The saturation field of the Hubbard model on the decorated triangular lattice

Spin-½ electrons move on an infinite two-dimensional lattice with sites A, B, C and D in each cell. Each cell's bonds, with the far end's cell offset in brackets, are A–B, A–C, A–D, B–A(1,0), C–A(0,1), D–A(1,1). Coordination numbers are 6 for A, and 2 for B, C and D.

  H = −Σ_bonds t T_ij + Σ_sites U d_i,

with T_ij = Σ_σ (c†_iσ c_jσ + h.c.), n_i = n_i↑ + n_i↓ and d_i = n_i↑ n_i↓. Here t = 1 and U = 1. There is n = 1 electron per site. A field adds −ω times the total Sᶻ. What is the least ω = ω_c at which the state with all spins up is a ground state?

Bounds are rounded outwards (lower ones down, upper ones up), and Lanczos's values of Δ up; a tiny safety margin can shift even round values. Percentages come from the printed bounds.

A lower bound on ω_c. The polarized state cannot hop, and is an eigenstate of H with energy 0 per site. If one flipped spin changes H by Δ, a dilute gas of them wins for ω < −Δ. Apply 3 S⁻_A − S⁻_B − S⁻_C − S⁻_D, summed over the cells R with phase exp(ik·R) at k = (0, 0). Lanczos's recursion from this state has the diagonal elements 0, 1, 1, 1, 1 and squared couplings 16, 12, 28/3, 452/21. Two vectors give Δ = 0.5 − √(0.25 + 16) ≤ −3.5311, and further ones −4.6098, −4.9586 and −5.4406.
A larger basis has every configuration, up to translation, that H reaches in a few steps from a flip within one site. With 100 of them, the lowest Δ is about −5.070 at k = (0, 0), −4.831 at (0, π/2), −4.446 at (0, π), −4.960 at (π/3, −π/3), −4.671 at (2π/3, −2π/3), −4.313 at (2π/3, 2π/3) and −4.462 at (π, π/2). At k = (0, 0) the proved bounds are:
steps | configurations | ω_c is at least
1 | 16 | 3.5311
2 | 52 | 4.6098
3 | 100 | 5.0702
4 | 202 | 5.4549
6 | 448 | 5.6954
8 | 790 | 5.7912
The flip can also fall apart. A hole at k = (0, 0) changes H by at most −3.4641, and a distant down electron at k = (0, 0) by at most −2.4641, so ω_c ≥ 5.9282, which is better.

An upper bound. Spread the terms of one cell of H − ωSᶻ − μ Σ n_i over equivalent places in a cluster operator h. The whole is then a positive sum of symmetric copies of h, so if all spins up is lowest in each, it is an exact ground state. The table has the least ω for which this was proved, with each type of term's total shared equally and with the shares optimized. The equivalent sites are B ~ C ~ D. Sites are named by position, so B10 is site B of cell (1,0).
row | sites | bonds | equal weights | optimized | excess over 5.9282 | seconds
(a) | A00 B00 | 1 | 6.447 | 6.447 | 8.8% | <0.1
(b) | A00 B00 D00 | 2 | 6.352 | 6.352 | 7.1% | <0.1
(c) | A00 B00 A10 | 2 | 6.239 | 6.239 | 5.2% | <0.1
(d) | A00 B00 C00 D00 | 3 | 6.287 | 6.287 | 6.1% | <0.1
(e) | A00 B00 D00 A10 | 3 | 6.801 | 6.203 | 4.6% | 0.2
(f) | A00 B00 D00 A10 C10 | 4 | 6.627 | 6.175 | 4.2% | 0.2
(g) | A00 B00 D00 A10 A11 | 4 | 6.628 | 6.136 | 3.5% | 0.2
(h) | A00 B00 D00 A10 C10 A11 | 6 | 6.121 | 6.121 | 3.3% | 0.3
(i) | A00 B00 C00 D00 A01 B01 A11 | 7 | 6.405 | 6.107 | 3.0% | 3
(j) | D00 B01 C10 A11 B11 C11 D11 | 6 | 6.174 | 6.174 | 4.1% | 1

Row (a), with sites numbered from 1 as listed, has bonds 12. At ω = 6.45 and μ = 0.5, take
  h = −6 T_12 + d_1 + 3 d_2 − 0.5 n_1 − 1.5 n_2 − 6.45 Sᶻ_1 − 19.35 Sᶻ_2.
All spins up has −14.9. With Sᶻ lower by ½, 1, 3/2, … the lowest levels exceed that by about 0.39, 0.006, 13.76, 25.80. So ω_c ≤ 6.45. The table's 6.447 has a separate certificate, not shown, with less rounded coefficients.

Row (b) has bonds 12 13. At ω = 6.36 and μ = 0.5, take
  h = −6(T_12 + T_13)/2 + d_1 + 3(d_2 + d_3)/2 − 0.5 n_1 − 1.5(n_2 + n_3)/2 − 6.36 Sᶻ_1 − 19.08(Sᶻ_2 + Sᶻ_3)/2.
All spins up has −14.72. The levels exceed that by about 0.26, 0.01, 5.22, 9.68, 17.79, 25.44. So ω_c ≤ 6.36. The table's 6.352 has a separate certificate.

Row (f) has bonds 12 13 24 45. At ω = 6.18 and μ = 0.5, take
  h = −5.254(T_12 + T_24)/2 − 0.746(T_13 + T_45)/2 + (d_1 + d_4)/2 + 2.973 d_2 + 0.027(d_3 + d_5)/2 − 0.5(n_1 + n_4)/2 − 1.486 n_2 − 0.014(n_3 + n_5)/2 − 6.18(Sᶻ_1 + Sᶻ_4)/2 − 16.212 Sᶻ_2 − 2.328(Sᶻ_3 + Sᶻ_5)/2.
All spins up has −14.36. The levels exceed that by about 0.07, 0.003, 0.47, 0.93, 1.69, 2.43, 4.12, 5.60, 16.19, 24.72. So ω_c ≤ 6.18. The table's 6.175 has a separate certificate.

Row (g) has bonds 12 13 24 35. At ω = 6.14 and μ = 0.5, take
  h = −3.575(T_12 + T_13)/2 − 2.425(T_24 + T_35)/2 + 0.788 d_1 + 0.212(d_4 + d_5)/2 + 3(d_2 + d_3)/2 − 0.394 n_1 − 0.106(n_4 + n_5)/2 − 1.5(n_2 + n_3)/2 − 3.657 Sᶻ_1 − 2.483(Sᶻ_4 + Sᶻ_5)/2 − 18.42(Sᶻ_2 + Sᶻ_3)/2.
All spins up has −14.28. The levels exceed that by about 0.05, 0.002, 0.35, 0.64, 1.72, 2.61, 8.02, 12.70, 18.90, 24.56. So ω_c ≤ 6.14. The table's 6.136 has a separate certificate.

Row (i) is best, and equal weights reach only 6.121. Result: 5.9282 ≤ ω_c ≤ 6.107. So no larger complex can lie more than 0.1788 per flip below the best of the trial states. The upper bound comes from row (i), by a separate certificate that is not shown.